Sturmian bounds for H₁₀⁹⁺ as a tetrahedron with a larger concentric octahedron

Nuclei 1–4 (charge 1) are 1.6 from the origin along (1,1,1), (1,−1,−1), (−1,1,−1) and (−1,−1,1); nuclei 5–10 (charge 1) are 2.4 from the origin along ±x, ±y and ±z. They are held fixed. An electron in ℝ³, at distances r₁, …, r₁₀ from them, has H = −½Δ − 1/r₁ − … − 1/r₁₀ in atomic units. We enclose its ground energy E.

Bounds are rounded outwards (lower ones down, upper ones up), and the ratios Mv/v up for E's lower bound and down for its upper one. Gaps and percentages of −E come from the printed bounds.

The point group Td makes the sites within {1–4} and {5–10} equivalent. The table gives the distances Rᵢⱼ, the potential of the other charges Zⱼ, and ⟨H⟩ (rounded up) in each nucleus's own 1s orbital. Distances, overlaps and matrices are shown rounded, but used unrounded.
site | to 1–4 | to 5–10 | Σ Zⱼ/Rᵢⱼ | 1s energy
1 | 2.61 (×3) | 1.97 (×3), 3.57 (×3) | 3.51 | −3.89
5 | 1.97 (×2), 3.57 (×2) | 3.39 (×4), 4.8 | 2.96 | −3.39
Site 1 gives E ≤ −3.89, and merging all 10 units of charge gives E ≥ −50.

In the inner product of −½Δ + k²/2, k/rᵢ = Σₙ Pᵢₙ/n, where Pᵢₙ projects on the n² Sturmians of shell n about site i (hydrogen orbitals, all with exponent k). So H ≥ −k²/2 exactly when K = Σ ZᵢPᵢₙ/n is at most k (Birman–Schwinger). Past shell N, replacing 1/n by 1/(N+1) raises K and gives a lower bound on E, while replacing it by 0 gives an upper bound. As Σₙ Pᵢₙ = 1, either leaves a finite matrix.

For N = 1, K ≤ 5 + ½Σ ZᵢPᵢ₁, and that sum's nonzero eigenvalues are those of Mᵢⱼ = S(Rᵢⱼ)Zⱼ, with the overlap S(R) = (1+kR)e^(−kR). For a positive v, the top one lies between the least and greatest (Mv)ᵢ/vᵢ (Collatz–Wielandt). At k = 5.6, S(1.97) = 0.00019 and the rest are under 0.0005. With v = 1 the greatest ratio is 1.001. So K ≤ 5 + 1.001/2 ≤ 5.6, and E ≥ −15.68.
For the upper bound, K ≥ Σ ZᵢPᵢ₁. At k = 1.6, S(1.97) = 0.177, S(2.61) = 0.079, S(3.39) = 0.028, S(3.57) = 0.022 and S(4.8) = 0.0040. Here are M, with its columns summed over equivalent sites, and a v:
M | 1–4 | 5–10 | v | Mv/v
1 | 1.238 | 0.598 | 3 | 1.636
5 | 0.399 | 1.117 | 2 | 1.715
So K reaches 1.636 ≥ 1.6, and E ≤ −1.28.

For N = 2, K ≤ 10/3 + Σ Zᵢ(2Pᵢ₁/3 + Pᵢ₂/6). The ground state is positive, hence symmetric, which leaves 6 functions: the 1s, the 2s and the 2p that points away from the centroid, each summed over equivalent sites and divided by the root of their number. With w = kR, overlaps along a bond are e^(−w) times −2w²/3 (1s, 2s), 1+w−2w²/3+w³/3 (2s, 2s), 2w(1+w)/3 (1s, facing 2p), w(1+w−w²)/3 (2s, facing 2p), 1+w−w³/3 (parallel 2pσ) and 1+w+w²/3 (2pπ). At k = 4.05, let G be the Gram matrix, and d be 4.05 − 10/3 divided by 2Zᵢ/3 or Zᵢ/6. Then G ≤ diag(d) proves K ≤ k.
G | 1s on 1–4 | 2s on 1–4 | 2p on 1–4 | 1s on 5–10 | 2s on 5–10 | 2p on 5–10 | d
1s on 1–4 | 1.001 | −0.006 | −0.005 | 0.008 | −0.036 | −0.030 | 1.075
2s on 1–4 | −0.006 | 1.025 | 0.022 | −0.036 | 0.115 | 0.092 | 4.3
2p on 1–4 | −0.005 | 0.022 | 1.021 | −0.005 | 0.014 | 0.029 | 4.3
1s on 5–10 | 0.008 | −0.036 | −0.005 | 1.000 | −0.001 | −0.0004 | 1.075
2s on 5–10 | −0.036 | 0.115 | 0.014 | −0.001 | 1.003 | 0.002 | 4.3
2p on 5–10 | −0.030 | 0.092 | 0.029 | −0.0004 | 0.002 | 1.002 | 4.3
diag(d) − G has the positive pivots 0.0741, 3.27, 3.28, 0.0738, 3.27 and 3.28, so E ≥ −8.20125.

More shells, with k tuned, give these bounds in interval arithmetic. Only functions invariant under Td are needed, as the ground state is positive.
N | functions | tail 10/(N+1) | lower | upper | gap/(−E) | time
1 | 2 | 5 | −15.2 | −1.3 | 316% | 30 ms
2 | 6 | 10/3 | −8.03 | −2.08 | 135% | 30 ms
3 | 13 | 5/2 | −5.47 | −2.90 | 58% | 30 ms
4 | 24 | 2 | −4.66 | −3.61 | 24% | 30 ms
6 | 61 | 10/7 | −4.44 | −4.30 | 3.2% | 30 ms
8 | 124 | 10/9 | −4.414 | −4.385 | 0.66% | 40 ms
12 | 353 | 10/13 | −4.4063 | −4.3991 | 0.16% | 0.2 s
16 | 765 | 10/17 | −4.4048 | −4.4019 | 0.066% | 1.2 s
20 | 1413 | 10/21 | −4.4043 | −4.4028 | 0.034% | 9.1 s
From N = 12 to 20 the gap falls like N^−3.1. The upper bound passes site 1's −3.89 by N = 6. An uncertified Ritz calculation in 466 Gaussians gives −4.4037.

A cut only misprices the weight beyond it. Here, uncertified, are the N = 20 trial state's weights ⟨Pᵢₙ⟩ in percent, the Gaussians' ⟨1/rᵢ⟩ = −∂E/∂Zᵢ, and the same derivative of the N = 2 lower bound.
site | n=1 | 2 | 3 | 4 | 5 | 6 | n>6 | ⟨1/rᵢ⟩ | at N=2
1 | 9.0 | 17.0 | 24.6 | 26.1 | 16.6 | 4.5 | 2.2 | 0.607 | 1.68
5 | 1.5 | 5.6 | 15.6 | 26.8 | 26.3 | 15.0 | 9.2 | 0.418 | 1.52
So ⟨−½Δ⟩ ≈ −4.404 + 4×0.607 + 6×0.418 ≈ 0.53. Cutting only some sites from 16 shells to 2 drops the lower bound from −4.405 to −5.965 for {5–10} (35% of −E) and −4.915 for {1–4} (12%).

Changing the charge of {5–10}, at N = 16:
charge | E
0.25 | [−2.5430, −2.5410]
0.5 | [−3.1599, −3.1577]
0.75 | [−3.7804, −3.7779]
1 | [−4.4048, −4.4019]
1.25 | [−5.0344, −5.0306]
1.5 | [−5.6716, −5.6656]
E is concave in it, with slope −6⟨1/r₅⟩. So the chords from 1 to 0.75 and 1.25 prove 0.41 ≤ ⟨1/r₅⟩ ≤ 0.422.